The 3dπ level of Li²⁺ beside an antiproton at R = 2 bohr

An electron in ℝ³ has H = −½Δ − 3/r_A + 1/r_B in atomic units, with A and B fixed 2 apart. In ξ = (r_A+r_B)/2 and η = (r_B−r_A)/2, 3dπ has axial angular momentum m = 1, no node in ξ and one node in η. We enclose the 3dπ eigenvalue E.

Bounds are rounded outwards (lower ones down, upper ones up). Gaps and percentages come from the printed numbers, unless stated otherwise.

At R = 0 the level is the 3d state of charge 2, at −2/9. At large R, 3dπ becomes A's n = 3 parabolic state with n₁ = 0, n₂ = 1, at −1/2.

With E = −(1/2)p², 2r_Ar_B(H−E) splits into
X = −∂(ξ²−1)∂ + 1/(ξ²−1) + p²(ξ²−1) − 4ξ on ξ > 1 and Y = −∂(1−η²)∂ + 1/(1−η²) + p²(1−η²) − 8η on |η| < 1.
Let α be X's lowest eigenvalue, and β Y's second. Both grow with p, and they cancel at the p of 3dπ. So any p and λ with α ≥ λ ≥ −β prove E ≥ −(1/2)p², and the reverse inequalities prove the reverse.

For a lower bound take p = 0.67 and λ = −6.37, and put ν = 4/2p = 200/67 and x = 1.34(ξ−1). Expand in Laguerre functions, f = √x e^(−x/2) Σ cₖLₖ⁽¹⁾(x), whose squared norms go as the binomials C(k+1,1). X is the diagonal 2.68(k+1) − ν(ν−1) − 4, plus D†D with D = x d/dx + x/2 − 133/67, minus 0.67/(x+2.68). D†D is a sum of squares that link neighbouring k. The last term is −1/4 plus more squares, since f²x/(x+2.68) is the minimum of (f−d)² + xd²/2.68 over a second series d with coefficients dₖ. Dropping the squares that reach k ≥ 2 can only lower X + 6.37. It leaves a diagonal tail ≥ 4.23 and this form, exact in the proof and rounded here:
−1.126c₀² + 3.109c₁² + (1.485c₀ + 2c₁)² + 0.25(c₀ − d₀)² + 0.5(c₁ − d₁)² + 0.1866(d₀ − d₁)².
Gaussian elimination, here and below on the exact form, gives the pivots 0.437 (d₀), 1.19 (c₀), 0.597 (d₁), 0.0843 (c₁). Each negative one counts an eigenvalue under λ, and with no negative pivot, α ≥ −6.37.

On series Σ (2l+1)uₗPₗ⁽¹⁾(η) of associated Legendre functions, Y − 6.37 has the form Σ C(l+1,2)[(2l+1)(l²+l−14.37)uₗ² + 8(l+2)(uₗ−uₗ₊₁)² + 0.4489(l+2)(l+3)(uₗ−uₗ₊₂)²/(2l+3)]. Dropping the squares that reach l ≥ 6 leaves a tail ≥ 27.63 and this symmetric 5×5 band matrix:
l | diagonal | to l+1 | to l+2 | pivot
1 | −12.03 | −24 | −1.077 | −12.0
2 | −1.702 | −96 | −3.848 | 46.2
3 | 246.5 | −240 | −8.978 | 55.8
4 | 1231 | −480 | – | 130
5 | 3068 | – | – | 990
With one negative pivot, β ≥ 6.37 and E ≥ −(1/2)(0.67)² ≥ −0.2245.

For an upper bound keep every square, but set the coefficients with k ≥ 2 or l ≥ 6 to zero, which can only raise α and β. At p = 0.665, λ = −6.4 and ν = 400/133, X + 6.4 gives
−1.228c₀² + 2.865c₁² + (1.508c₀ + 2c₁)² + 2(0.5075c₁)² + 0.25(c₀ − d₀)² + 0.5(c₁ − d₁)² + 0.1880(d₀ − d₁)² + 0.5639d₁²,
which is about −0.51 at (d₀, c₀, d₁, c₁) = (5, 10, −1, −4), so α < −6.4. Y − 6.4 gives Σ C(l+1,2)[(2l+1)(l²+l−14.4)uₗ² + 8(l+2)(uₗ−uₗ₊₁)² + 0.442225(l+2)(l+3)(uₗ−uₗ₊₂)²/(2l+3)]:
l | diagonal | to l+1 | to l+2 | pivot
1 | −12.14 | −24 | −1.061 | −12.1
2 | −2.210 | −96 | −3.791 | 45.2
3 | 245.1 | −240 | −8.845 | 50.3
4 | 1245 | −480 | – | 23.0
5 | 3931 | – | – | −7991
With 2 negative pivots, β < 6.4 and E < −0.2211.

Keeping N Laguerre and L Legendre terms, and tuning p, gives these bounds on E. The spreads are the distances between the two bounds on α, and on β, at the true p.
N | L | α spread | β spread | lower | upper | gap/(−E) | time
0 | 0 | – | – | −1.34 | none | – | 6 ms
2 | 3 | 0.06 | 2 | −0.295 | −0.213 | 37% | 9 ms
2 | 5 | 0.06 | 0.01 | −0.2238 | −0.2216 | 0.99% | 7 ms
3 | 7 | 0.0009 | 3×10⁻⁶ | −0.222659 | −0.222633 | 0.012% | 8 ms
4 | 7 | 6×10⁻⁵ | 3×10⁻⁶ | −0.2226479 | −0.2226460 | 0.00085% | 9 ms
5 | 7 | 7×10⁻⁶ | 3×10⁻⁶ | −0.22264712 | −0.22264682 | 0.00013% | 8 ms
6 | 9 | 1×10⁻⁶ | 1×10⁻¹⁰ | −0.222646954 | −0.222646919 | 1.6×10⁻⁵% | 8 ms
8 | 9 | 6×10⁻⁸ | 1×10⁻¹⁰ | −0.2226469385 | −0.2226469367 | 8.1×10⁻⁷% | 10 ms
The first row, with no squares, solves 4p + 2/p − 4/p² = 6.25. With long cuts but one whole group of squares omitted, the bound is −0.998 without 8(1−η) (348% too low), −0.253 without D†D (14% too low), −0.2326 without p²(1−η²) (4.5% too low) and −0.2267 without the differences of the dₖ (1.8% too low).

Uncertified, the eigenfunctions of X and Y for 3dπ have ⟨ξ⟩ = 3.859, ⟨ξ²⟩ = 17.50, ⟨η⟩ = 0.065 and ⟨η²⟩ = 0.295. So ⟨1/r_A⟩ = (3.859 + 0.065)/(17.50 − 0.295) = 0.228, ⟨1/r_B⟩ = (3.859 − 0.065)/(17.50 − 0.295) = 0.221. Their unrounded values give ⟨−½Δ⟩ = 0.241 and, by the virial theorem, dE/dR = −0.0092.

Changing the number of ξ nodes from 0, cuts that reach a gap of 0.01% before rounding give:
level | ξ, η nodes | p | N | L | E
3dπ | 0, 1 | 0.67 | 4 | 6 | [−0.22266, −0.22264]
4dπ | 1, 1 | 0.50 | 5 | 6 | [−0.12536, −0.12534]
5dπ | 2, 1 | 0.40 | 11 | 6 | [−0.080221, −0.080219]
6dπ | 3, 1 | 0.33 | 20 | 6 | [−0.055696, −0.055694]
7dπ | 4, 1 | 0.29 | 34 | 6 | [−0.040909, −0.040908]
Written as −4/(2(n−δ)²), their midpoints have the quantum defects δ ≈ 0.003, 0.006, 0.007, 0.008 and 0.008.